Boundary terms in a cluster bound for the attractive Hubbard model on the trimerized chain at n = 1

Spin-½ electrons move on an infinite one-dimensional lattice with sites A, B and C in each cell. Each cell's bonds, with the far end's cell offset in brackets, are of two types:
  α (in trimers): A–B, B–C, with t = 1
  β (between trimers): C–A(1), with t = 0.7
Each site has two bonds.

  H = −Σ_bonds t T_ij + Σ_sites (U/2) q_i²,

with T_ij = Σ_σ (c†_iσ c_jσ + h.c.) and q_i = n_i − 1. Here U = −8. There is n = 1 electron per site, and e is the ground-state energy per site.

Take the cluster A0 B0 C0 A1 B1 C1, with sites numbered 1 to 6 in that order. Sites are named by position, so B1 is site B of cell 1. Which equalities between the means of equivalent operators raise its lower bound on e most, starting from equal weights?

Bounds are rounded outwards (lower ones down, upper ones up). Gaps and percentages come from the printed numbers.

Averaging a ground state over the lattice's symmetries keeps its energy and gives equivalent terms equal means. The equivalent sites are A ~ C. So if a cluster operator h has the same total coefficient, for each type of term, as one cell of H, then 3e = ⟨h⟩, which is at least the lowest level λ of h over all sectors of particle number and Sᶻ. Particle–hole symmetry makes a chemical potential unnecessary. A cluster's means refer to the lowest state of h, or to a mixture if there are several. The cluster has the bonds α 12 23 45 56, β 34. Equal weights give
  h = −0.5(T_12 + T_23 + T_45 + T_56) − 0.7 T_34 − 2(q_1² + q_2² + q_3² + q_4² + q_5² + q_6²),
and e ≥ −4.35657. The largest sector has 400 states. Some of the means that should agree are (uncertified)
  q_1² 0.948, q_3² 0.894;
  T_12 0.863, T_23 0.381.

Upper bounds come from trial states. Uncorrelated sites, filled at random so as to minimize just the on-site terms, have energy −4. A Hartree–Fock state in a doubled cell (densities that differ by up to 1.91 on equivalent sites) gives e ≤ −4.20491. Matrix-product states of bond dimension 16, 40 and 100 give e ≤ −4.27714, −4.27730 and −4.27733. A gap is the distance from a lower bound to −4.27733, relative to the energy −4 + 4.27733 = 0.27733 gained over the uncorrelated sites.

If operators F and G are equivalent in the lattice, a multiple of F − G may be added to h, and the best one forces ⟨F⟩ = ⟨G⟩. Below, operators are averaged over the permutations generated by (1 6)(2 5)(3 4). We write P_ij = c†_i↑ c†_i↓ c_j↓ c_j↑ + h.c. and Y_ij = Σ_σ (c†_iσ c_jσ + h.c.)(n_i,−σ − n_j,−σ)². For the five types of operator whose means disagree most, among simple ones on up to three orbitals, imposing just the most violated relation gives
  q_2 q_3 − q_1 q_2, with mean 0.691: e ≥ −4.33193;
  P_12 − P_23, with mean 0.691: e ≥ −4.33068;
  Y_12 − Y_23, with mean 0.517: e ≥ −4.33779;
  T_12 − T_23, with mean 0.482: e ≥ −4.33952;
  q_3² T_12 − q_1² T_23, with mean 0.414: e ≥ −4.34303.
Each step below makes such trials and keeps the best, reoptimizing all coefficients. An arrow is a translation, and ~ another symmetry.
step | F | G | their sites | ⟨F⟩, ⟨G⟩ before | both after | lower bound | its rise as a share of the starting gap
1 | P_12 | P_23 | A0 B0 ~ B0 C0 | 0.886, 0.195 | 0.547 | −4.33068 | 33%
2 | q_1² q_2² | q_2² q_3² | A0 B0 ~ B0 C0 | 0.923, 0.863 | 0.900 | −4.28724 | 55%
3 | T_12 | T_23 | A0 B0 ~ B0 C0 | 0.681, 0.659 | 0.670 | −4.28717 | 0.1%
4 | q_1² T_23 | q_3² T_12 | A0 B0 C0 ~ C0 A0 B0 | 0.638, 0.631 | 0.633 | −4.28671 | 0.6%
5 | q_2 q_3 | q_1 q_2 | B0 C0 ~ A0 B0 | −0.594, −0.601 | −0.595 | −4.28667 | 0.1%

At step 2 the largest mismatch, 0.064 between q_2 q_3 and q_1 q_2, would have gained 0.00060, against 0.04344 for the one kept. Steps 1, 2, 4 and 5 bring in operators that h did not contain. Rounded to three decimals, the final certificate adds to h
  0.063(P_12 − P_23) + 3.731(q_1² q_2² − q_2² q_3²) + 0.428(T_12 − T_23) + 0.407(q_1² T_23 − q_3² T_12) + 0.032(q_2 q_3 − q_1 q_2).
With 0, 1, 2, … electrons the lowest levels are about −12.00, −11.98, −12.49, −12.49, −12.814, −12.80, −12.860, −12.80, −12.814, −12.49, −12.49, −11.98, −12.00. The proved minimum gives e ≥ −12.86000/3 ≥ −4.28667.

Optimizing the weights of H's terms imposes 2 relations and gives −4.28838. Whole families, with S_i the spin at i and X_ij = Σ_σ (c†_iσ c_jσ + h.c.)(n_i,−σ − ½), add to that:
family | more relations | lower bound | share of that gap closed
+ S_i·S_j | 1 | −4.28666 | 16%
+ q_i² q_j² | 1 | −4.28670 | 15%
+ q_k² S_i·S_j | 1 | −4.28670 | 15%
+ P_ij | 1 | −4.28679 | 14%
+ q_i q_j | 1 | −4.28685 | 14%
+ X_ij | 1 | −4.28766 | 6.5%
+ Y_ij | 1 | −4.28766 | 6.5%
+ q_k² T_ij | 1 | −4.28815 | 2.1%
+ the families on up to two orbitals together | 6 | −4.28659 | 16%
+ the families on up to three orbitals together | 8 | −4.28659 | 16%
The single families' largest mismatches at the optimized weights are S_2·S_3 −0.028 against S_1·S_2 −0.033; q_1² q_2² 0.904 against q_2² q_3² 0.898; q_1² S_2·S_3 −0.027 against q_3² S_1·S_2 −0.032; P_23 0.654 against P_12 0.522; q_1 q_2 −0.522 against q_2 q_3 −0.654; X_31 −0.029 against X_13 −0.041; Y_12 0.658 against Y_23 0.652; q_1² T_23 0.652 against q_3² T_12 0.648.
The last row took 0.2 s from a warm start, and the five chosen relations reach 99.9% of its gain over their starting point.

The gap 0.00926 of the best bound splits among the terms of H by the difference of their uncertified means:
term | coefficient per site | mean in the bound | in the best trial state | part of the gap
q_i² on A and C | −8/3 | 0.9406 | 0.9443 | −0.0099
q_i² on B | −4/3 | 0.9215 | 0.9236 | −0.0028
T_ij on α bonds | −2/3 | 0.6693 | 0.6556 | 0.0091
T_ij on β bonds | −7/30 | 0.4437 | 0.3884 | 0.0129

Result: −4.28659 ≤ e ≤ −4.27733, a gap of 3.3%. The lower bound comes from adding the families on up to two orbitals together, by a separate certificate that is not shown. The best mean-field energy found, −4.20491, is too high by 0.07242 to 0.08168.